Bose–Hubbard model on the stacked honeycomb lattice at fixed chemical potential: moment bootstrap

Each site of the infinite stacked honeycomb lattice (honeycomb layers directly above one another) holds any number of bosons, n = b†b. A site has 3 in-plane bonds and 2 interlayer bonds.
H = −Σ_in-plane (b_i†b_j + h.c.) − ½ Σ_interlayer (b_i†b_j + h.c.) + 6 Σ n_i(n_i − 1) − 4 Σ n_i.
Bound e, the lowest energy per site over all particle numbers.

Bounds and proved ranges are rounded outwards (lower ends down, upper ends up). Gaps come from the rounded bounds.

For a first lower bound, dropping (b_i − b_j)†(b_i − b_j) ≥ 0 from every bond leaves 6n(n − 1) − 8n on each site. For n = 0, 1, 2, … this convex function starts 0, −8, −4, 12, so e ≥ −8.

Trial states give the upper bounds −4.805 from a mean-field product with ⟨n⟩ = 1.01 and |⟨b⟩| = 0.80; −4.858 from a product of clusters of 4 sites.

The bootstrap works with the moments of a large periodic lattice's ground state, which stays a ground state when averaged over the space group, complex conjugation and the global phase. Let 1 be a neighbour of site 0 across an in-plane bond and 2 be a neighbour across an interlayer bond, and average over the choices. Then
e = −4⟨n⟩ + 6⟨b†²b²⟩ − 3⟨b₀†b₁⟩ − ⟨b₀†b₂⟩.
Minimizing this under constraints that the ground state obeys gives a lower bound. For any operators O, the matrix ⟨O†O′⟩ is positive (positivity), and ⟨[H, O]⟩ = 0 (stationarity). As no O can lower the energy, the matrix G(O, O′) = ½⟨O†[H, O′] + O′†[H, O]⟩ is positive too (stability). For example,
G(b, b) = 4⟨n⟩ − 12⟨b†²b²⟩ + 3⟨b₀†b₁⟩ + ⟨b₀†b₂⟩
G(b†, b†) = −4 + 20⟨n⟩ + 12⟨b†²b²⟩ − 3⟨b₀†b₁⟩ − ⟨b₀†b₂⟩
G(n, n) = 3⟨b₀†b₁⟩ + ⟨b₀†b₂⟩
G(b², b²) = −4⟨b†²b²⟩ − 24⟨b†³b³⟩ + 6⟨b₀†²b₀b₁⟩ + 2⟨b₀†²b₀b₂⟩
G(b†b², b†b²) = −8⟨b†²b²⟩ − 32⟨b†³b³⟩ − 12⟨b†⁴b⁴⟩ + 6⟨b₀†²b₀b₁⟩ + 2⟨b₀†²b₀b₂⟩ + 3⟨b₀†³b₀²b₁⟩ + ⟨b₀†³b₀²b₂⟩
G(b†², b†²) = 8 + 160⟨n⟩ + 148⟨b†²b²⟩ + 24⟨b†³b³⟩ − 12⟨b₀†b₁⟩ − 4⟨b₀†b₂⟩ − 6⟨b₀†²b₀b₁⟩ − 2⟨b₀†²b₀b₂⟩
G(b, b†b²) = −8⟨b†²b²⟩ − 12⟨b†³b³⟩ + 3⟨b₀†²b₀b₁⟩ + ⟨b₀†²b₀b₂⟩

The first rung is positivity for the operators 1, b₀², b₀³, and b, b† and n on site 0 and its 5 neighbours. Later rungs add stationarity and stability, which grow with the moments in use, and these groups of operators with their adjoints (not counting any that the first rung has):
hops (10 operators): b_i†b_j, n_j on bonds at site 0
far (28 operators): b within two steps
cubics (52 operators): b_i, n_i b_i, n_i b_j, b_i†b_j² on the hops' bonds
pairs (21 operators): b_i², b_i b_j there
quartics (31 operators): b_i†²b_i², b_i†²b_i b_j, n_i n_j there
integers: ⟨O†(n₀ − m)(n₀ − m − 1)O′⟩ is positive, for m = 0…3 and O of degree 2 or less
Each dual certificate is checked in interval arithmetic. Its residual is controlled by a priori bounds ⟨b†ᵏbᵏ⟩ ≤ 1.7, 1.2, 0.59, 0.43, … for k = 1, 2, …, which follow from G(bᵏ, bᵏ) ≥ 0.

Each row keeps the earlier constraints. Where there was a choice, the first column shows the gap that each candidate would leave, and the best was taken. Gaps to −4.858 are relative to the size of the best trial state's hopping energy, which is 2.60.
gap if added | added | moments | largest matrix | e ≥ | gap | seconds (other candidates excluded)
– | first rung | 13 | 7 | −8.167 | 127% | 0.03
– | stationarity and stability | 23 | 7 | −8.167 | 127% | 0.02
hops 29%, far 127%, cubics 32%, pairs 127%, quartics 100%, integers 121% | hops | 105 | 17 | −5.610 | 29% | 0.08
far 29%, cubics 21%, pairs 25%, quartics 18%, integers 29% | quartics | 243 | 48 | −5.331 | 18% | 0.3
far 18%, cubics 16%, pairs 18%, integers 17% | cubics | 631 | 48 | −5.263 | 16% | 2
far 12%, pairs 16%, integers 15% | far | 869 | 48 | −5.173 | 12% | 4
pairs 12%, integers 12% | integers | 869 | 48 | −5.165 | 12% | 4
– | pairs | 869 | 48 | −5.160 | 12% | 4
The last rung has 88 stationarity equations. Its gap is 25% without stability, 21%* without quartics, 17% without cubics, 16% without hops, 15% without far and still 12% without any one of integers, stationarity or pairs. An asterisk means that the solver stalled short of the optimum, and the entry is the best that was certified with those constraints or some of them.

Some optimal moments of the first and last rungs follow. They are uncertified, and quantities at an optimum use their unrounded values. Extremizing a moment on the last rung, with the energy held below the best trial state's, proves a range for it. A dash marks a first-rung moment that isn't in e, or a range that wasn't calculated.
moment | first rung | last rung | proved range
⟨n⟩ | 1.17 | 1.02 | 0.91 to 1.12
⟨b†²b²⟩ | 0.19 | 0.28 | 0.11 to 0.40
⟨b₀†b₁⟩ | 1.17 | 0.69 | 0.41 to 0.79
⟨b₀†b₂⟩ | 1.167 | 0.650 | –
⟨n₀n₁⟩ | – | 1.000 | –
⟨b†³b³⟩ | – | 0.022 | –
At the last optimum, G(b, b†b²)² ≤ G(b, b) G(b†b², b†b²) reads 0.758² ≤ 3.50 × 0.761. The bounds leave open whether the density is exactly 1. In all, −5.160 ≤ e ≤ −4.858. Fitted to the last rung's moments, the operator A ≈ b₀ + 2n₀b₀ − 0.47 Σ_in-plane b_j − 0.29 Σ_interlayer b_j + 0.1n₀ Σ_in-plane b_j + 0.028n₀ Σ_interlayer b_j − 0.088 Σ_in-plane n_j b_j − 0.33 Σ_interlayer n_j b_j has ⟨A†A⟩ = 0.0061 before rounding, against 1.0 for its first term alone, so its square is a nearly tight constraint.

With stationarity, stability, hops, quartics and cubics added, at other chemical potentials:
coefficient of Σ n | e ≥ | trial state's e | ⟨n⟩
2 | −0.56 | −0.39 | 0.23 to 0.58
−1 | −2.53 | −2.16 | 0.60 to 0.98
−7 | −8.67 | −8.23 | 1.04 to 1.45
−10 | −12.90 | −12.36 | 1.30 to 1.74